Freezing one spin at a time: a lower bound for a C₁₂H₁₂ dication with one hexagon in the Hubbard model

The neutral parent is C₁₂H₁₂, with the SMILES C=CC=CC(=C)c1ccccc1. Its 12 carbons, numbered in that order, have one π orbital each, and the 12 bonds are 1–2–3–4–5–6, 7–8–9–10–11–12, 5–7 and 7–12. The Hamiltonian is H = −t Σ hᵢⱼ + U Σ nᵢ↑nᵢ↓, where hᵢⱼ = Σσ (c†ᵢσ cⱼσ + h.c.) hops along a bond. Here t = 1 and U = 2, so energies are in units of t.

We bound E₀, the lowest energy of this finite lattice model with 10 π electrons, from below using only 12×12 matrices.

Bounds are rounded outwards (lower ones down, upper ones up), unless marked “about”. Gaps and percentages come from the printed numbers.

The Hückel levels are ±2.224, ±1.777, ±1.414, ±1, ±0.845 and ±0.423, so 10 free electrons close a shell below a gap of 0.422. Minimizing the one-body part and the interaction separately gives about −14.52. From above, the best determinant found, which breaks spin symmetry with |n↑ − n↓| up to 0.41, gives −10.225 and a Lanczos vector of spin 0 over 627,264 determinants gives E₀ ≤ −10.905, a correlation energy of 0.680.

Every multiplet has a state with five electrons of each spin. Write H = H↑ + H↓, where H↑ has the up spins' one-body terms and half of the interaction. The down electrons don't move in H↑ (a Falicov–Kimball model), so its minimum is found by freezing them on five atoms, raising those by 1, and filling the lowest five levels. H↓ has the same minimum. There are 792 patterns, in 484 symmetry classes, and all were bounded in interval arithmetic in 0.04 s. These are the lowest eight and the highest two. A bond is cut if just one of its ends holds a frozen electron.

frozen on | equivalent patterns | bonds cut | moving electrons there | energy ≥
{1, 3, 4, 6, 9} | 2 | 6 | 1.05 | −5.9192
{1, 3, 4, 6, 7} | 1 | 7 | 1.06 | −5.9148
{1, 3, 4, 6, 8} | 2 | 6 | 1.07 | −5.9108
{1, 3, 4, 6, 10} | 1 | 6 | 1.08 | −5.9104
{1, 3, 6, 8, 10} | 2 | 8 | 1.07 | −5.8651
{1, 3, 5, 6, 8} | 2 | 7 | 1.09 | −5.8626
{1, 3, 6, 8, 12} | 1 | 8 | 1.07 | −5.8621
{1, 3, 5, 6, 10} | 1 | 7 | 1.10 | −5.8574
{2, 7, 8, 9, 12} | 2 | 5 | 1.52 | −5.2149
{5, 7, 8, 9, 12} | 2 | 4 | 1.62 | −5.2088

With {1, 3, 4, 6, 9} frozen, the filled levels are −2.098, −1.414, −1.079, −0.762 and −0.566, and the next is 0.427. Before rounding, the filled levels add up to the table's first energy, so E₀ ≥ 2×(−5.9192) = −11.8384. That closes 74% of the distance from −14.52 to the upper bound and leaves 137% of the correlation energy.

Nothing yet makes the frozen and the moving electrons share one density, as the two spins do at Sᶻ = 0 in any multiplet. Adding Σ wᵢ(nᵢ↑ − nᵢ↓) to H↑ and subtracting it from H↓ leaves H unchanged, and keeps the halves mirror images. A moving electron now pays wᵢ and a frozen one −wᵢ. The table gives mean densities per spin and atom for the pattern above, each rounded on its own, and tuned values of w, with w₁ = 0.

equivalent atoms | frozen | moving | trial state | w
1 | 1 | 0.16 | 0.34 | 0
2 | 0 | 0.63 | 0.41 | 0.1
3 | 1 | 0.22 | 0.37 | 0.07
4 | 1 | 0.21 | 0.37 | 0.08
5 | 0 | 0.61 | 0.41 | 0.11
6 | 1 | 0.14 | 0.27 | −0.03
7 | 0 | 0.49 | 0.46 | 0.14
8, 12 | 0 | 0.58 | 0.47 | 0.12
9, 11 | 1/2 | 0.41 | 0.48 | 0.13
10 | 0 | 0.58 | 0.46 | 0.12

lowest patterns now | bonds cut | filled levels' sum ≥ | Σw over the pattern | energy ≥
{1, 2, 4, 9, 11} | 7 | −5.2128 | 0.44 | −5.6528
{1, 2, 4, 7, 9} | 8 | −5.2024 | 0.45 | −5.6524
{2, 7, 8, 10, 11} | 7 | −5.0423 | 0.61 | −5.6523
{5, 8, 9, 11, 12} | 7 | −5.0397 | 0.61 | −5.6497
{1, 3, 4, 9, 11} | 7 | −5.2381 | 0.41 | −5.6481
{1, 3, 4, 7, 9} | 8 | −5.2280 | 0.42 | −5.6480

So E₀ ≥ 2×(−5.6528) = −11.3056, and the gap shrinks by 57%, to 59% of the correlation energy. For other U and electron numbers N the same steps give:

U | N | a lowest pattern at w = 0 | bonds cut | E₀ ≥ | with tuned w | E₀ ≤ (determinant)
−4 | 10 | {2, 5, 8, 10, 12} | 11 | −27.574 | −27.378 | −25.209
0.5 | 10 | {1, 3, 4, 5, 6} | 3 | −13.739 | −13.508 | −13.426
4 | 10 | {1, 3, 4, 6, 9} | 6 | −10.193 | −9.593 | −7.170
8 | 10 | {1, 3, 4, 6, 9} | 6 | −8.565 | −7.944 | −4.935
16 | 10 | {1, 6, 9, 10, 11} | 4 | −7.465 | −7.020 | −4.159
2 | 8 | {1, 4, 6, 10} | 6 | −11.578 | −11.082 | −10.182
2 | 12 | {2, 4, 6, 7, 9, 11} | 12 | −10.763 | −10.763 | −9.428